Landau levels with both Rashba and Dresselhaus coupling

An electron in the continuum plane has H = ½π² + 0.6(σ_xπ_y − σ_yπ_x) + 0.1(σ_xπ_x − σ_yπ_y) + 0.25σ_z, with π = p + 0.25(−y, x) for a field B = 0.5, Pauli matrices σ and ħ = m = e = 1. With n the Landau index, the parity (−1)ⁿσ_z is conserved. Enclose E, the second Landau level of parity +1.

Bounds, including intermediate ones, are rounded outwards (lower ones down, upper ones up). Relative gaps come from the printed numbers.

The state (n, σ_z) has energy ½(n + ½) + 0.25σ_z. The Rashba term joins (n, ↑) to (n + 1, ↓), with the squared element 2·0.5·0.6²(n + 1) = 0.36(n + 1). The Dresselhaus term joins (n, ↓) to (n + 1, ↑), with 0.01(n + 1). The sector is a chain with energies aᵢ and bonds bᵢ from i to i + 1:
i | n, spin | aᵢ | bᵢ²
0 | 0, ↑ | 0.5 | 0.36
1 | 1, ↓ | 0.5 | 0.02
2 | 2, ↑ | 1.5 | 1.08
3 | 3, ↓ | 1.5 | 0.04
4 | 4, ↑ | 2.5 | 1.8
5 | 5, ↓ | 2.5 | 0.06
6 | 6, ↑ | 3.5 | 2.52
7 | 7, ↓ | 3.5 | 0.08
8 | 8, ↑ | 4.5 | 3.24
9 | 9, ↓ | 4.5 | 0.1

Cutting the chain gives upper bounds. For lower bounds, Cauchy–Schwarz trades each bond b of the tail for shifts −w and −b²/w of its two sites. If the tail then stays above ε, there are at most as many levels below ε as negative pivots dᵢ = aᵢ − ε − bᵢ²/dᵢ₊₁.

Keep 4 sites, with w alternating between 0.035 and 0.9 from b₃ on. Site 4 becomes 2.5 − 0.9 − 0.04/0.035 ≥ 0.457, and site 5 becomes 2.5 − 0.035 − 1.8/0.9 ≥ 0.465. Every two sites these rise by 0.43 and 0.20. At ε = 0.444:
  d₃ = 1.056 − 0.035 ≈ 1.021
  d₂ = 1.056 − 1.08/1.021 ≈ −0.001786
  d₁ = 0.056 + 0.02/0.001786 ≈ 11.3
  d₀ = 0.056 − 0.36/11.3 ≈ 0.024
With one negative pivot, E ≥ 0.444. The plain cut at ε = 0.462 has
  d₃ = 1.038
  d₂ = 1.038 − 1.08/1.038 ≈ −0.002462
  d₁ = 0.038 + 0.02/0.002462 ≈ 8.16
  d₀ = 0.038 − 0.36/8.16 ≈ −0.0061
With two negative pivots, E ≤ 0.462.

Keep 8 sites, with w alternating between 0.025 and 0.81 from b₇ on. Site 8 becomes 4.5 − 0.81 − 0.08/0.025 ≥ 0.49000000, and site 9 becomes 4.5 − 0.025 − 3.24/0.81 ≥ 0.47500000. Every two sites these rise by 0.20 and 0.11. At ε = 0.44501037:
  d₇ = 3.05498963 − 0.025 ≈ 3.02998963
  d₆ = 3.05498963 − 2.52/3.02998963 ≈ 2.2233036153
  d₅ = 2.05498963 − 0.06/2.2233036153 ≈ 2.02800276254
  d₄ = 2.05498963 − 1.8/2.02800276254 ≈ 1.16741687455
  d₃ = 1.05498963 − 0.04/1.16741687455 ≈ 1.020725948472
  d₂ = 1.05498963 − 1.08/1.020725948472 ≈ −0.00308085563
  d₁ = 0.05498963 + 0.02/0.00308085563 ≈ 6.5466927
  d₀ = 0.05498963 − 0.36/6.5466927 ≈ 0.000000032
With one negative pivot, E ≥ 0.44501037. The plain cut at ε = 0.44501089 has
  d₇ = 3.05498911
  d₆ = 3.05498911 − 2.52/3.055 ≈ 2.23011
  d₅ = 2.05498911 − 0.06/2.23011 ≈ 2.0280846
  d₄ = 2.05498911 − 1.8/2.0280846 ≈ 1.16745217
  d₃ = 1.05498911 − 0.04/1.16745217 ≈ 1.020726464
  d₂ = 1.05498911 − 1.08/1.020726464 ≈ −0.003080841
  d₁ = 0.05498911 + 0.02/0.003080841 ≈ 6.546723
  d₀ = 0.05498911 − 0.36/6.546723 ≈ −0.00000023
With two negative pivots, E ≤ 0.44501089.

In exact arithmetic, with gaps relative to the cyclotron energy 0.5:
sites | first w | lower | upper | relative gap | seconds
2 | 0.16 | 0.27 | 1.11 | 1.7 | 0.03
3 | 1.1 | 0.39 | 1.08 | 1.4 | 0.03
4 | 0.035 | 0.444 | 0.462 | 0.036 | 0.04
5 | 0.89 | 0.4449 | 0.4523 | 0.015 | 0.04
6 | 0.028 | 0.44500 | 0.44518 | 3.6e-4 | 0.04
8 | 0.025 | 0.44501037 | 0.44501089 | 1.0e-6 | 0.04
10 | 0.024 | 0.44501037901 | 0.44501037977 | 1.5e-9 | 0.04

The eigenstate's weights on sites 0 to 7 are about 0.0264, 2.2e-4, 0.4678, 0.4850, 0.0142, 0.0062, 7.6e-5 and 2.1e-5 (uncertified). They give ⟨σ_z⟩ ≈ 0.017.

The first three levels of each parity:
parity | level | lower | upper
+1 | 1 | −0.11084 | −0.11083
+1 | 2 | 0.44501 | 0.44502
+1 | 3 | 1.09878 | 1.09879
−1 | 1 | −0.03148 | −0.03147
−1 | 2 | 0.16598 | 0.16599
−1 | 3 | 0.78446 | 0.78447
The ground level has parity +1, and the first gap lies between 0.07935 and 0.07937, against 0.5 without spin–orbit coupling.